Relaxation rate of a birth–death process with self-repressed production

A count n = 0, 1, 2, … rises by one at rate b(n) = 0.25n(n − 1) + 20/(n + 1) (pairwise autocatalysis + self-repressed production) and falls by one at rate d(n) = 2n + 0.5n(n − 1) (decay + pairwise competition). Bound the generator's gap Δ, with no cut-off on n.

Bounds are rounded outwards (lower ones down, upper ones up), and the constant B in Hardy's inequality is rounded up. Percentages come from the printed bounds.

For any observable f, the differences f(n+1) − f(n) decay under a tridiagonal matrix whose row n is −d(n), a(n) = b(n) + d(n+1), −b(n+1). Constants drop out, so its lowest level is Δ. A positive trial vector with successive ratios v(n) gives Chen's Barta-type bound Δ ≥ inf κ(n), κ = a(n) − d(n)/v(n−1) − b(n+1)v(n).
With v = 1, κ = (n³ + 7n² + 14n + 48)/[2(n + 1)(n + 2)], and runs 12, 35/6, 14/3, 4.5, 14/3, 209/42, …. Its least value is at n = 3, so Δ ≥ 9/2.

From π(n+1)/π(n) = b(n)/d(n+1), the equilibrium π runs 0.017, 0.172, 0.345, 0.274, 0.127, 0.045, 0.014, 0.0041, …, with median 2. Hardy's inequality gives Δ ≥ 1/(4B), where B is the largest product of a tail's probability and the resistance Σ1/(πb) between it and the median. From the unrounded π, the largest on each side are 0.190 × 0.580 for n ≤ 1 and 0.466 × 0.405 for n ≥ 3. So Δ ≥ 1/(4 × 0.189) ≥ 1.32.

To force κ ≥ x, take p(n) = b(n+1)v(n) from the pivots p(n) = a(n) − x − b(n)d(n)/p(n−1):
n | b | d | a | p at x = 5, rounded down | at 5.1, up
0 | 20 | 0 | 22 | 17 | 16.9
1 | 10 | 2 | 15 | 8.82 | 8.72
2 | 43/6 | 5 | 97/6 | 7.1 | 6.96
3 | 6.5 | 9 | 20.5 | 7.26 | 7
4 | 7 | 14 | 27 | 8.5 | 7.9
5 | 25/3 | 20 | 106/3 | 10.7 | 9.14
6 | 145/14 | 27 | 635/14 | – | 9.67
7 | 13 | 35 | 57 | – | 4.85
8 | 146/9 | 44 | 632/9 | – | −82
As p(5) ≥ b(6), continue with v = 1. Then κ(6 + j) − 5 ≥ (j³ + 15j² + 56j + 40)/[2(j + 7)(j + 8)] ≥ 0, so Δ ≥ 5. The pivot −82 shows that a finite block has a level at or below 5.1, so Δ ≤ 5.1.

The same two tests, with x optimized:
pivots kept | tail v | Δ ≥ | Δ ≤ | width over the best upper bound | seconds
2 | 21/20 | 4.57 | 12.9 | 165% | 0.07
5 | 51/50 | 5.002 | 5.83 | 16% | 0.07
7 | 1 | 5.033 | 5.20 | 3.3% | 0.06
9 | 1 | 5.0430 | 5.073 | 0.59% | 0.06
11 | 1 | 5.04516 | 5.0501 | 0.098% | 0.06
14 | 1 | 5.04559 | 5.04591 | 0.0063% | 0.06
16 | 1 | 5.04561 | 5.04567 | 0.0012% | 0.06

So 5.04561 ≤ Δ ≤ 5.04567, a width of 0.0012% of the upper bound. Hardy reaches 26% of that bound, and v = 1 reaches 89%. The test function n has ⟨b⟩/Var n ≈ 7.81/1.53, about 1.01 times that bound (uncertified).